A moment bootstrap for the spinless t–V model on a two-dimensional net with 12-rings and five sites per cell at n = 1/2

Spinless fermions move on an infinite two-dimensional lattice with sites A, B, C, D and E in each cell. Each cell's bonds, with the far end's cell offset in brackets, are of four types:
  α: A–C, B–D
  β: A–D
  γ: C–E, B–E(0,1)
  δ: E–E(1,1)
Coordination numbers are 2 for A, B, C and D, and 4 for E.

  H = Σ_bonds [−t T_ij + V q_i q_j],

with T_ij = c†_i c_j + h.c. and q_i = n_i − ½. Here t = 1 and V = −1. There are n = 1/2 fermions per site, or 5/2 per cell, and e is the ground-state energy per site. Which families of operators raise the lower bound on e most?

Bounds on e are rounded outwards (lower ones down, upper ones up), and a tiny safety margin can shift even round values. Gaps and percentages come from the rounded bounds.

For any operators O_a, the matrix ⟨O_a† O_b⟩ is positive semidefinite. The expectation values (moments) of a ground state averaged over the symmetries of H, particle–hole included, obey this. So the least energy of all symmetric moments that do, and that have the given density, is a lower bound, which a sum of squares certifies. Sites are named by position, so B10 is site B of cell (1,0). The equations of motion
  [c(A00), H] = −[c(C00) + c(D00)] − [q(C00) + q(D00)] c(A00),
  [c(B00), H] = −[c(D00) + c(E01)] − [q(D00) + q(E01)] c(B00),
  [c(E11), H] = −[c(E00) + c(B10) + c(C11) + c(E22)] − [q(E00) + q(B10) + q(C11) + q(E22)] c(E11)
suggest which O to try.

Positive density matrices on single bonds, kept throughout, give e ≥ −0.90001. At that optimum the amplitudes g = ⟨c†_i c_j⟩ around site E have Σg² = 4 × 0.500² ≈ 1.000, above Pauli's limit ⟨n⟩(1 − ⟨n⟩) = 0.500 × 0.500 ≈ 0.250. Operators are taken from windows: those of radius 0 to 4, counted in bonds, around the sites B00 C01 E01 B11 C12 E12 hold 6, 12, 22, 36 and 54 sites. Taking as O every c_i and c†_i in the largest window gives −0.64260. With windows of radius 0, 1, 2, 3 and 4 this bound is −0.77321, −0.71540, −0.64977, −0.64475 and −0.64260.

Upper bounds come from trial states. Uncorrelated sites, filled at random, have energy 0. A Hartree–Fock state with about equal densities on equivalent sites gives e ≤ −0.57901. Separate strips holding 17/18 of the bonds, in matrix-product states of bond dimension 120, give e ≤ −0.57882. A gap is the distance from a lower bound to −0.57901, relative to the energy 0.57901 gained over the uncorrelated sites.

Each round now tries every remaining family and keeps the best. One-site operators fill the window of radius 4, and the others that of radius 3, which has 35 bonds. Here a pair i, j is a bond; a triple i, j, k is any three connected sites; l is two bonds from i. Adjoints are included. The 6-site ρ is the density matrix of the sites A00 B00 D00 E01 B11 E12. A ground state also has ⟨[H, O]⟩ = 0, which is tried for number-conserving O of low degree whose equation needs no new moments. Trials above a size limit were skipped. Each entry is the rise of the rounded lower bound, in percent of the distance 0.06359 from −0.64260 to the upper bound, and 0 stands for anything under 0.05.
family | new moments at first | round 1 | round 2 | round 3 | round 4 | round 5
{n_i, c†_i c_j} | 313 | 15.8 | 3.6 | kept | kept | kept
c_i c_j | 88 | 0 | 0 | 0 | 0 | 0
q_i c_j | 344 | 46.1 | kept | kept | kept | kept
q_i q_j | 88 | 0 | 0 | 0 | 0 | 0
c†_i c_j c_k | 1050 | 8.9 | not tried | not tried | not tried | not tried
q_i q_j c_k | 1083 | 1.9 | not tried | not tried | not tried | not tried
c_i c_j c_k | 111 | 0 | 0.1 | 0 | 0.1 | 0
c†_i c_l | 321 | 0 | 0 | 2.8 | kept | kept
6-site ρ | 233 | 14.9 | 2.2 | 1.4 | 0.5 | 0.4
⟨[H, O]⟩ = 0 | 0 | no equations | 1.2 | 1.7 | 1.2 | kept
Once {n_i, c†_i c_j} is in, the gain from c†_i c_l grows from 0% to 2.8%. Once q_i c_j is in, the gain from ⟨[H, O]⟩ = 0 grows from 0% to 1.2%. Most of what 6-site ρ offered in round 1 is also supplied by q_i c_j. Most of what {n_i, c†_i c_j} offered in round 1 is also supplied by q_i c_j.

In the ladder each row adds to those above it. The last columns are some uncertified means at one optimum. Sums and limits use their unrounded values.
added | moments | largest matrix | seconds for this solve alone | lower bound | gap | T_ij on α | T_ij on β | T_ij on γ | q_i q_j on γ | T_ij on δ | Σg² | Pauli's limit
bonds only | 8 | 2 | <0.1 | −0.90001 | 55% | 1.000 | 1.000 | 1.000 | −0.250 | 1.000 | 1.000 | 0.250
c_i | 82 | 54 | <0.1 | −0.64260 | 11% | 0.709 | 0.585 | 0.520 | −0.010 | 0.383 | 0.208 | 0.250
q_i c_j | 426 | 124 | 0.3 | −0.61330 | 5.9% | 0.670 | 0.618 | 0.506 | −0.020 | 0.362 | 0.193 | 0.250
{n_i, c†_i c_j} | 729 | 125 | 0.7 | −0.61100 | 5.5% | 0.676 | 0.609 | 0.507 | −0.024 | 0.373 | 0.198 | 0.250
c†_i c_l | 1296 | 229 | 4 | −0.60923 | 5.2% | 0.679 | 0.609 | 0.504 | −0.026 | 0.372 | 0.196 | 0.250
⟨[H, O]⟩ = 0 | 1296 | 229 | 4 | −0.60847 | 5.1% | 0.678 | 0.618 | 0.504 | −0.025 | 0.360 | 0.192 | 0.250
6-site ρ | 1469 | 229 | 6 | −0.60822 | 5.0% | 0.678 | 0.618 | 0.504 | −0.026 | 0.362 | 0.193 | 0.250

From the bound −0.60822 after round 5, leaving out c_i costs 0.01215; q_i c_j costs 0.00861; {n_i, c†_i c_j} costs 0.00249; c†_i c_l costs 0.00086; ⟨[H, O]⟩ = 0 costs 0.00067; 6-site ρ costs 0.00025.

The gap 0.02921 of the best bound splits among the terms of H by the difference of their uncertified means:
term | coefficient per site | mean in the bound | in the best trial state | part of the gap
T_ij on α bonds | −0.4 | 0.678 | 0.671 | 0.003
q_i q_j on α bonds | −0.4 | −0.093 | −0.113 | 0.008
T_ij on β bonds | −0.2 | 0.618 | 0.613 | 0.001
q_i q_j on β bonds | −0.2 | −0.069 | −0.094 | 0.005
T_ij on γ bonds | −0.4 | 0.504 | 0.527 | −0.009
q_i q_j on γ bonds | −0.4 | −0.026 | −0.069 | 0.017
T_ij on δ bonds | −0.2 | 0.362 | 0.380 | −0.004
q_i q_j on δ bonds | −0.2 | 0.004 | −0.036 | 0.008

Result: −0.60822 ≤ e ≤ −0.57901, a gap of 5.0%.